The magnetization curve of the spin-(1, ½) XXZ comb with single-ion anisotropy

Each cell n ∈ ℤ has spins aₙ and bₙ of lengths 1 and ½ (ħ = 1), and

H = H₀ − h Sᶻ_total, with H₀ = Σₙ [aˣₙaˣₙ₊₁ + aʸₙaʸₙ₊₁ + 0.5 (aᶻₙaᶻₙ₊₁ + aˣₙbˣₙ + aʸₙbʸₙ) + 0.25 aᶻₙbᶻₙ − 0.25 (aᶻₙ)²].

Bound M, the ground state's Sᶻ per cell, for h ≥ 0.

Bounds on energies, M and h are rounded outwards (lower ones down, upper ones up). Widths come from the printed bounds.

Let e(h) be the ground-state energy per cell. At h = 2, the translates of

K = aˣ₁aˣ₂ + aʸ₁aʸ₂ + 0.5 aᶻ₁aᶻ₂ + 0.5 (aˣ₁bˣ₁ + aʸ₁bʸ₁) + 0.25 aᶻ₁bᶻ₁ − 0.2 (aᶻ₁)² − 0.05 (aᶻ₂)² − aᶻ₁ − aᶻ₂ − 2 bᶻ₁

add up to H. The lowest sectors of K begin at −1.386 for total Sᶻ = −½ (5 states), −2.903 for ½ (5), −3.091 for 3/2 (3) and −2.625 for 5/2 (1). So e(2) ≥ −3.091.

Below, L ≤ e comes in the same way from clusters of up to nine spins, with optimized weights. These are separate certificates, which are not printed, and L(2) = −2.9 improves on the bound from K. A matrix-product state with ⟨H₀⟩ ≤ ε and magnetization m (both rounded safely) gives e ≤ U = ε − hm, rounded up. Reversing all spins shows that M ≥ 0 for h > 0. A ground state at h is a trial state at h′, so (h′ − h)M ≤ U(h) − L(h′), and the best h′ on each side gives the last column. A cluster certificate proves M = 1.5 for h > 2.922.

h | ε | m | U | L | proved M
0 | −1.6067 | 0 | −1.6067 | −1.644 | within ±0.29
0.25 | −1.5748 | 0.2633 | −1.6406 | −1.679 | 0 to 0.52
0.5 | −1.5058 | 0.4522 | −1.7319 | −1.773 | 0.21 to 0.66
0.75 | −1.4307 | 0.5736 | −1.8609 | −1.9 | 0.36 to 0.75
1 | −1.3443 | 0.6726 | −2.0169 | −2.059 | 0.48 to 0.84
1.25 | −1.2419 | 0.7636 | −2.1964 | −2.233 | 0.59 to 0.92
1.5 | −1.1184 | 0.8535 | −2.3986 | −2.434 | 0.67 to 1.01
1.75 | −0.9687 | 0.9456 | −2.6235 | −2.656 | 0.78 to 1.10
2 | −0.7887 | 1.0415 | −2.8717 | −2.9 | 0.87 to 1.18
2.25 | −0.5771 | 1.1411 | −3.1445 | −3.172 | 0.97 to 1.27
2.5 | −0.3364 | 1.2424 | −3.4424 | −3.461 | 1.08 to 1.37
2.75 | −0.0522 | 1.3506 | −3.7663 | −3.785 | 1.22 to 1.44
3 | 0.375 | 1.5 | −4.125 | −4.125 | 1.5

The trial magnetization rises at every step of this grid until it saturates.

At h = 1.5, the rows 1 and 2 give (−2.059 + 2.3986)/0.5 ≤ M ≤ (−2.3986 + 2.9)/0.5. That interval depends on the cluster (a run of sites in the order a₁, b₁, a₂, …) as follows.

best of up to three clusters of each length, by the sum of both L | L(1) | L(2) | M(1.5) | width, as a part of saturation | time
a₁b₁a₂ | −2.409 | −3.091 | 0 to 1.39 | 93% | 0.04 s
a₁…b₂ | −2.396 | −3.086 | 0.005 to 1.38 | 92% | 0.06 s
a₁…a₃ | −2.12 | −2.941 | 0.55 to 1.09 | 36% | 0.1 s
a₁…b₃ | −2.116 | −2.94 | 0.56 to 1.09 | 35% | 0.1 s
a₁…a₄ | −2.076 | −2.921 | 0.64 to 1.05 | 27% | 1 s
a₁…b₄ | −2.074 | −2.921 | 0.64 to 1.05 | 27% | 1 s
first table (up to 9 spins) | −2.059 | −2.9 | 0.67 to 1.01 | 23% | 8 s

The rounded table can't prove an exactly flat plateau, but it limits how wide one can be. A state of magnetization M has ⟨H₀⟩ ≥ L + hM for every row of the first table. To be a ground state it must lie at or below every trial energy, which is possible only between the fields listed here for chosen values of M.

M | ⟨H₀⟩ ≥ | lowest h | highest h
0 | −1.644 | 0 | (−1.5748 + 1.644)/0.2633 ≤ 0.27
1/2 | −1.523 | (−1.523 + 1.5748)/(0.5 − 0.2633) ≥ 0.21 | (−1.3443 + 1.523)/(0.6726 − 0.5) ≤ 1.04
1 | −0.9 | (−0.9 + 1.1184)/(1 − 0.8535) ≥ 1.49 | (−0.5771 + 0.9)/(1.1411 − 1) ≤ 2.29